A wire network of five cells at flux 1/4 per square

· 1 1 · · · ·
· 1 · · · 2 ·
3 3 3 4 4 4 5
· 3 3 4 4 · ·

Equal digits mark the unit squares of one cell, and thin wires follow the cells' outlines. With f = 1/4 flux quanta per square, bound the lowest eigenvalue λ of (−i d/ds − a)², where a is the vector potential along a wire and junctions are Kirchhoff. In a superconductor, λ sets the Little–Parks shift of Tc.

Bounds are rounded outwards (lower ones down, upper ones up). Percentages come from the printed bounds.

From the picture's lower left corner, the junctions are at A(1, 2), B(2, 2), C(3, 2), D(5, 2), E(6, 2), F(6, 1), G(3, 0). A ring of length P whose flux is δ from an integer costs at least (2πδ/P)². Share out each wire's kinetic energy among rings:

cells enclosed | wires | P | flux | level | share | share×level ≥
1 | AB AB′ | 8 | 3/4 | π²/256 | 2/5 | 0.0154
2 | DE DE′ | 4 | 1/4 | π²/64 | 1/10 | 0.0154
3 | AB AG BC CG | 10 | 5/4 | π²/400 | 3/10 | 0.0074
5 | EF EF′ | 4 | 1/4 | π²/64 | 1/10 | 0.0154
2, 4 | CD CG DE′ EF FG | 12 | 3/2 | π²/144 | 3/10 | 0.0205
3, 4 | AB AG BC CD DE EF FG | 16 | 5/2 | π²/256 | 1/5 | 0.0077
1, 3, 4, 5 | AB′ AG BC CD DE EF′ FG | 24 | 7/2 | π²/576 | 1/2 | 0.0085

No wire's shares may exceed 1 in all, and each wire collects share×level from every ring through it. The phase θ is for later.

wire | cells beside it | ℓ | θ = 2πf∫x dy | share used | cost per probability
AB | 1, 3 | 1 | 0 | 9/10 | 0.0154 + 0.0074 + 0.0077 = 0.0305
AB′ | 1 | 7 | −3π/2 | 9/10 | 0.0154 + 0.0085 = 0.0239
AG | 3 | 6 | −π/2 | 1 | 0.0074 + 0.0077 + 0.0085 = 0.0236
BC | 3 | 1 | 0 | 1 | 0.0074 + 0.0077 + 0.0085 = 0.0236
CD | 4 | 2 | 0 | 1 | 0.0205 + 0.0077 + 0.0085 = 0.0367
CG | 3, 4 | 2 | −3π | 3/5 | 0.0074 + 0.0205 = 0.0279
DE | 2, 4 | 1 | 0 | 4/5 | 0.0154 + 0.0077 + 0.0085 = 0.0316
DE′ | 2 | 3 | −π/2 | 2/5 | 0.0154 + 0.0205 = 0.0359
EF | 4, 5 | 1 | −3π | 3/5 | 0.0154 + 0.0205 + 0.0077 = 0.0436
EF′ | 5 | 3 | −7π/2 | 3/5 | 0.0154 + 0.0085 = 0.0239
FG | 4 | 4 | −5π/2 | 1 | 0.0205 + 0.0077 + 0.0085 = 0.0367

The cheapest wire bounds the whole, so λ ≥ 0.0236, set by AG and BC. From above, London's trial state has constant modulus. If its phase winds (1, 0, 1, 1, 0) times around the cells, its loop currents 2πj obey Kirchhoff's equations, with lengths as resistances and winding − flux as the source:

8j₁ − j₃ = 1 − 3/4
4j₂ − j₄ = −1/4
−j₁ + 10j₃ − 2j₄ = 1 − 5/4
−j₂ − 2j₃ + 10j₄ − j₅ = 1 − 5/4
−j₄ + 4j₅ = −1/4

Thus j ≈ (0.02731, −0.07403, −0.03149, −0.04610, −0.07403), and Σj×(right side) ≈ 0.06324. Times 4π², over the total length 31, this gives λ ≤ 0.08054. The windings (1, 0, 1, 2, 0) give the next-lowest value, 0.1032.

Solving on each wire gives an exact count. The levels below k² number Σ⌊kℓ/π⌋ plus the negative pivots of the Hermitian matrix with diagonal Σ cot kℓ and off-diagonals −Σexp(iθ)/sin kℓ.

Here every kℓ is below π, so only the pivots count.

k | pivots, A to G | count
0.2196 | 4.77, 4.37, 3.91, 6.49, 7.88, 3.59, 0.0020 | 0
0.2197 | 4.77, 4.36, 3.91, 6.48, 7.88, 3.59, −0.0036 | 1

The count gives 0.048224 ≤ λ ≤ 0.048269. The rings reach 49% of that upper bound, and London's exceeds it by 67%.

The three methods at this and other fields:

flux f | rings' bound, best shares | λ | London's bound | windings
1/12 | 0.0282 | 0.0513 to 0.0514 | 0.0688 | (0, 0, 0, 1, 0)
1/6 | 0.0137 | 0.0423 to 0.0424 | 0.0605 | (0, 0, 1, 1, 0)
1/4 | 0.0251 | 0.048224 to 0.048269 | 0.0806 | (1, 0, 1, 1, 0)
1/3 | 0.0111 | 0.0374 to 0.0375 | 0.0928 | (1, 0, 2, 2, 0)
5/12 | 0.0197 | 0.0410 to 0.0411 | 0.137 | (1, 0, 2, 2, 0)
1/2 | 0.0609 | 0.0986 to 0.0987 | 0.228 | (2, 0, 2, 3, 0)